Casimir bounds for V₁₅ as a centred cube with capped faces and no cube edges

All 15 sites are V⁴⁺ (s = 1/2). H = Σ J Sᵢ·Sⱼ over 32 bonds (model values, cm⁻¹):
J = 100 on 1–15, 2–15, 3–15, 4–15, 5–15, 6–15, 7–15, 8–15
J = 40 on 1–9, 1–11, 1–13, 2–10, 2–11, 2–13, 3–9, 3–12, 3–13, 4–10, 4–12, 4–13, 5–9, 5–11, 5–14, 6–10, 6–11, 6–14, 7–9, 7–12, 7–14, 8–10, 8–12, 8–14
Bound E₀, the lowest of its 32,768 energies, by splitting H into solvable pieces.

Bounds are rounded outwards (lower ones down, upper ones up). Gaps, the slack and its shares come from the printed numbers.

If H is a sum of pieces, E₀ is at least the sum of their lowest eigenvalues. S(A) sums the spins on the sites A, so S(A)² = Σ s(s+1) + 2Σ Sᵢ·Sⱼ. Two such spins of sizes a and b, coupled to c (written a ⊗ b → c), have S(A)·S(B) = [c(c+1) − a(a+1) − b(b+1)]/2. Images are under the 48 symmetries generated by (3 5)(4 6)(11 13)(12 14), (2 3)(6 7)(9 11)(10 12) and (1 2)(3 4)(5 6)(7 8)(9 10).

Minimizing each bond, E₀ ≥ −24×40×(1/2)×(1/2 + 1) − 8×100×(1/2)×(1/2 + 1) = −1320. That would need S₁₅·S(1…8) = −8×0.75 = −6, below its minimum −2.5.

A star is a site with some of its neighbours. A linear program shares the couplings among stars:
  100 S₁₅·S(1…8) ≥ −100×(1/2)×(4 + 1) = −250
  40 S₉·S(1,3,5,7) ≥ −40×(1/2)×(2 + 1) = −60 [6 images]
So E₀ ≥ −250 − 6×60 = −610. Bicliques such as S(9,15)·S(1,3,5,7) gain nothing.

Any state's mean energy bounds E₀ from above. A collinear state with 9…15 down satisfies every bond and gives −8×25 − 24×10 = −440. In a coupled state Sᵢ acts as gᵢS(A) (projection theorem), with g = 1 at first. Joining A to B adds the energy K times the product S(A)·S(B), where K = Σ J gᵢgⱼ over the bonds between them:
  Align S(1,3,5,7) to 2: g = 1/4.
  Align S(2,4,6,8) to 2: g = 1/4.
  Align S(10…15) to 3: g = 1/6.
  S(1,3,5,7) with S₉, 2 ⊗ 1/2 → 3/2: product (3.75 − 6 − 0.75)/2 = −1.5, K = 4×40×(1/4) = 40, energy −60; g scales by (6 − 1.5)/3.75 = 6/5 and −1/5.
  S(1,3,5,7,9) with S(2,4,6,8), 3/2 ⊗ 2 → 7/2: product (15.75 − 3.75 − 6)/2 = 3, K = 0, energy 0; g scales by (3.75 + 3)/15.75 = 3/7 and 4/7.
  S(1…9) with S(10…15), 7/2 ⊗ 3 → 1/2: product (0.75 − 15.75 − 12)/2 = −13.5, K = 8×40×(9/70)×(1/6) + 4×100×(9/70)×(1/6) + 12×40×(1/7)×(1/6) + 4×100×(1/7)×(1/6) = 764/21, energy −3438/7.
So E₀ ≤ −60 − 3438/7 = −3858/7, with S = 1/2.

method | certified E₀ | relative gap to −581.40
32 bonds | ≥ −1320.00 | 127%
+ 401 stars | ≥ −610.00 | 4.9%
+ 90 bicliques | ≥ −610.00 | 4.9%
+ mixtures of S(A)², S(B)², S(A)·S(B) on pairs, ≤ 6 connected sites, stars or bicliques (<0.1 s) | ≥ −610.00 | 4.9%
SDP, ⟨O†O⟩ ≥ 0 for O linear in the spins (9 moments, <0.1 s) | ≥ −1320.01 | 127%
SDP, O quadratic (140 moments, 0.2 s) | ≥ −584.17 | 0.48%
collinear | ≤ −440.00 | 24%
coupled | ≤ −551.14 | 5.2%
matrix-product state (70 multiplets kept, S = 1/2, 2 s) | ≤ −581.40 | 0

Uncertified ⟨Sᵢ·Sⱼ⟩, averaged over images, in the matrix-product state (coupled state in brackets): −0.353 (−0.320) on 1–9, −0.303 (−0.305) on 1–15. The last split's slack, −581.4 + 610 = 28.6, divides among its pieces by how far their means in that state (from unrounded correlations) exceed their minima:
piece | mean | minimum | share with images
40 S₉·S(1,3,5,7) | −56.55 | −60 | 72%
100 S₁₅·S(1…8) | −242.1 | −250 | 28%